Free energy of the spin-½ transverse-field Ising antiferromagnet on the edge-decorated diamond lattice at T = 3

The infinite edge-decorated diamond lattice has sites A to F in each cell (x,y,z). The bonds are A–B, A–F(0,0,−1), B–C, B–D, B–E(−1,0,0), C–F(0,−1,0), D–F, E–F and their translates, where a bare letter means cell 0. Each site has Pauli matrices X, Y, Z, and H is the sum of XᵢXⱼ over bonds and −2 Zᵢ over sites. Bound f = −T ln tr e^(−H/T) per site.

Bounds are rounded outwards (lower ones down, upper ones up). Gaps and their scale Δ come from the printed numbers, and Δ is rounded up.

Cover the lattice with copies of a tile of N sites. The product of their Gibbs states gives Nf ≤ −T ln tr e^(−H_tile/T) + ⟨cut bonds⟩ (Gibbs–Bogoliubov). For a lower bound, put bonds related by H's symmetries in one class, and divide each coupling in the tile by the share of its class that the tiles keep. H is then the mean of that tiling's symmetric images, and as f is concave in H, Nf is at least the scaled tile's free energy.

The tile 1 = A, 2 = B, 3 = C, 4 = D, 5 = E, 6 = F has the trace e^(4.21) + e^(3.47) + e^(3.17) + e^(2.79) + e^(2.76) + … ≈ 274.56, and the cut bonds average zero, so f ≤ −2.8075. Scaling 1–2, 2–3, 2–4, 4–6, 5–6 by 8/5 makes the trace e^(4.55) + e^(4.11) + e^(3.56) + e^(3.12) + e^(2.99) + … ≈ 379.15, so f ≥ −2.9690.

Now order the sites by z, then y, then x, then letter. Give each a shield, a few earlier sites, and let h be its bonds to earlier sites plus its field. By strong subadditivity, f is at least the mean over sites of ⟨h⟩ − T[S(site and shield) − S(shield)]. Each term alone is at least −T ln λmax(R), where R is e^(−h/T) traced over the site.
A has the earlier neighbour F(0,0,−1), and R = 2.582. Its shield then grows by E(−1,0,0), F(0,−1,0), F(1,−1,0).
B has the earlier neighbours A, E(−1,0,0), and R has eigenvalues 2.461 (×2), 2.957 (×2). Its shield then grows by F(0,−1,0), F(1,−1,0).
C has the earlier neighbours B, F(0,−1,0), and R has eigenvalues 2.461 (×2), 2.957 (×2).
D has the earlier neighbour B, and R = 2.582. Its shield then grows by F(1,−1,0), F(0,1,−1), F(1,0,−1).
E has no earlier neighbour, and R = 2.461. Its shield then grows by D, F(1,−1,0), F(1,0,−1), F(0,1,−1).
F has the earlier neighbours E, D, and R has eigenvalues 2.461 (×2), 2.957 (×2). Its shield then grows by F(0,1,−1), F(−1,0,0).
So −(1/2) ln(2.582 × 2.957 × 2.957 × 2.582 × 2.461 × 2.957) gives f ≥ −3.03. The Markov entropy decomposition instead minimizes that mean over density matrices that agree wherever their images under H's symmetries overlap, with shields grown to k sites. Its gap to the best tiling's f ≤ −2.8075 is given relative to Δ = 0.794, the most that the best lower bound lets f lie below −T ln 2.
k | unknown averages | f ≥ | gap/Δ | time
1 | 21 | −2.8978 | 11% | 0.2 s
2 | 51 | −2.8930 | 11% | 0.3 s
3 | 199 | −2.8728 | 8.2% | 0.9 s
4 | 1007 | −2.8726 | 8.2% | 5 s

These are some uncertified averages in the density matrices that attain those bounds, with a dash where none of them holds the sites.
average | k = 1 | k = 2 | k = 4
⟨XX⟩ on A, B | −0.300 | −0.287 | −0.256
⟨Z⟩ on A | 0.548 | 0.550 | 0.553
⟨Z⟩ on B | 0.510 | 0.513 | 0.527
⟨XX⟩ on A, E(−1,0,0) | 0.167 | 0.094 | 0.073
⟨XX⟩ on F(0,0,−1), E(−1,0,0) | – | −0.038 | −0.023
⟨XX⟩ on B, F(0,−1,0) | 0.764 | 0.761 | 0.074
⟨XX⟩ on D, F(1,−1,0) | – | −0.087 | −0.013
⟨XX⟩ on B, F(1,−1,0) | – | 0.264 | 0.037

For comparison, the high-temperature series −T ln 2 − (8/3)T⁻¹ + (29/9)T⁻³ is no bound. It is set beside the bounds on f here.
T | k = 3 ≥ | tiles ≤ | series
12 | −8.539 | −8.517 | −8.538
6 | −4.590 | −4.550 | −4.588
3 | −2.873 | −2.807 | −2.849
3/2 | −2.316 | −2.225 | −1.863
3/4 | −2.222 | −2.115 | 3.562